The mixture A₅B in a one-dimensional trap, with contact forces

Five bosons A of mass 2 and one particle B of mass 1 move in ℝ, each with p²/2m + ½mx² (ħ = ω = 1). A pair at distance r has V = 0.5δ(r) for AA and V = −0.75δ(r) for AB. E is the ground-state energy.

Bounds, including those on the pairs' levels, are rounded outwards (lower ones down, upper ones up). The gap and percentages come from the printed numbers.

The total mass is 10 + 1 = 11. Post's identity makes H − 1/2 a sum of pair terms ½wp² + ½kr² + V, with k = mm′/11 and w = (m + m′)²/(11mm′). For gδ(r) the lowest level is η√(wk), where 2Γ(¾ − η/2)/Γ(¼ − η/2) = −γ and γ = g/(w³k)^¼.
pair | number | k | w | √(wk) | γ | η | level ≥
AA | 10 | 4/11 | 4/11 | 0.3636 | 1.375 | 0.9795 | 0.3561
AB | 5 | 2/11 | 9/22 | 0.27273 | −2.245366 | −2.47393 | −0.6748
So E ≥ 0.5 + 10 × 0.3561 − 5 × 0.6748 = 0.6870.

The internal kinetic energy of A₅ can be reshared, since any normalized mix of pᵢ − P/N, pⱼ − P′/N′ and two species' relative momentum is conjugate to r, with P and P′ their total momenta. A share s from N bosons of total mass M gives like pairs w = 4s/M, and n unlike pairs √w = Σ√(s(N − 1)²/Mn) + √((M + M′)²/11MM′n). A gives 0.49 (was 10/11) to AA and 0.51 (was 1/11) to AB (8 ms to optimize).
pair | w, rounded down | √(wk) | γ | η | level ≥
AA | 0.49 × 2/5 ≥ 0.19600 | 0.26697 | 2.1858 | 1.10797 | 0.2957
AB | [√(0.51 × 8/25) + √(11/50)]² ≥ 0.76216 | 0.37226 | −1.408048 | −0.88994 | −0.3313
Now E ≥ 0.5 + 10 × 0.2957 − 5 × 0.3313 = 1.8005.

From above take exp(−½Σar²), with a = 0.21 for AA and 0.43 for AB. A pair has ⟨r²⟩ = (1/2)R and ⟨δ⟩ = 1/√(πR), where R is its resistance in a network of conductances a. Modes within A have stiffness 5 × 0.21 + 1 × 0.43 = 1.48. Energies are rounded up.
pair | R | (1/4)a(1/m + 1/m′) | (1/4)kR | ⟨V⟩ | all such pairs
AA | 2/1.48 ≈ 1.351 | 0.0525 | 0.1229 | 0.2427 | 4.1810
AB | (4/5)/1.48 + 1/2.150 ≈ 1.0057 | 0.1613 | 0.0458 | −0.4219 | −1.0740
With the centre of mass, E ≤ 3.6070.

So 1.8005 ≤ E ≤ 3.6070. The gap 1.8065 is 40% of the trial state's Σ|⟨V⟩| = 4.54, and resharing closed 38% of Post's. Gaussians of the unrounded widths overshoot the reshared levels by totals of 1.0616 for AA and 0.7233 for AB, leaving 0.0216 for the trial state's extra kinetic energy and rounding. Whether E is above the free 3 stays open.

Changing only AB gives:
V for AB | A's share to AB | Post | reshared | upper
0.75δ(r) | 0.13 | 5.581 | 5.587 | 6.815
−0.375δ(r) | 0.28 | 3.389 | 3.537 | 4.593
−1.5δ(r) | 0.79 | −9.673 | −3.169 | 1.222